Particular solutions in a notched heptagon

The vertices are A(0, 0), B(2, 0), C(4, 1), D(6, 3), E(2, 2), F(3, 4) and G(1, 3), anticlockwise. Enclose the lowest eigenvalues of the continuum −∇² with hard walls.

Bounds are rounded outwards (lower ones down, upper ones up), and the relative error ε is rounded up.

In polar coordinates about a corner, with θ = 0 on the next side and continuous across the polygon, write [ν] = J_ν(1.78r) sin νθ. If ν is a multiple of 180°/angle, this vanishes on both adjacent sides. The sum u of the terms below solves −∇²u = 1.78²u exactly, and is fitted to be small on the walls. Every fit starts from an accurate finite-element estimate of the level.

corner | angle | terms | r, θ at (1.6, 1) | value there
A | 71.57° | −0.14[2.515] | 1.887, 32.0° | −0.062
B | 153.43° | 1.79[1.173] + 0.28[2.346] + 0.34[3.519] | 1.077, 85.2° | 0.939
C | 161.57° | −0.05[1.114] + 0.69[2.228] − 0.61[3.342] | 2.400, 135.0° | −0.459
D | 30.96° | −1.37[5.813] | 4.833, 10.4° | −0.287
E | 310.60° | 1.14[0.580] − 0.5[1.159] + 0.36[1.739] + 0.11[2.318] − 0.45[2.898] − 0.55[3.477] | 1.077, 184.8° | 0.731
F | 36.87° | 0.15[4.882] | 3.311, 38.4° | −0.007
G | 135° | −0.1[4/3] + 0.35[8/3] | 2.088, 35.1° | 0.141

side | u at its midpoint, corner by corner | proved bound on its size along the side
AB | −0.0700 + 0.1896 − 0.1845 + 0.0645 = −0.0004 | 0.0089
BC | −0.0067 − 0.2412 + 0.2487 − 0.0435 + 0.0461 = 0.0034 | 0.014
CD | −0.013 − 0.056 − 0.046 + 0.008 + 0.100 = −0.007 | 0.029
DE | 0.0248 − 0.1897 + 0.2126 + 0.0089 − 0.0376 = 0.0190 | 0.020
EF | 0.031 − 0.546 + 0.255 + 0.400 − 0.136 = 0.004 | 0.035
FG | 0.0197 − 0.5512 + 0.2018 + 0.4096 − 0.0803 = −0.0004 | 0.048
GA | 0.083 + 0.088 + 0.016 − 0.212 + 0.057 = 0.032 | 0.033

On the disc of radius 1 about (1.6, 1), the angular mean of u is 0.996 J₀(1.78r), whose square integrates to 0.996²π×1²(J₀² + J₁²), with J₀ = 0.352 and J₁ = 0.581 at the rim. So ‖u‖ ≥ 1.19. Then ε = (wall maximum)√area/‖u‖ ≤ 0.048√10.5/1.19 ≤ 0.14, and Moler–Payne puts a level between 1.78²/(1 ± ε), in [2.77, 3.69]. It is λ₁, since finite elements prove λ₂ ≥ 5.33. Longer sums, with the wavenumber refitted, give:

terms | relative error ε | lower | upper | time
24 | 0.057 | 3.00 | 3.38 | 0.3 s
32 | 0.0090 | 3.156 | 3.215 | 0.6 s
40 | 0.00084 | 3.1828 | 3.1882 | 0.7 s
48 | 0.00023 | 3.1847 | 3.1863 | 0.8 s

With one corner left out and all 40 terms placed at the others, ε is useless without E (ν = 0.580), 0.057 without B (ν = 1.173), 0.019 without G (ν = 4/3), 0.016 without C (ν = 1.114), 0.0038 without D (ν = 5.813), 0.0021 without A (ν = 2.515) and 0.0013 without F (ν = 4.882).

Higher levels are enclosed in the same way, and numbered by finite-element bounds on their neighbours.

level | the one before ≤ | the next ≥ | ε, 48 terms | enclosure
2 | 3.19 | 7.42 | 0.00023 | 5.3900 to 5.3926
3 | 5.40 | 8.01 | 0.0014 | 7.574 to 7.596
4 | 7.59 | 11.0 | 0.0011 | 8.141 to 8.160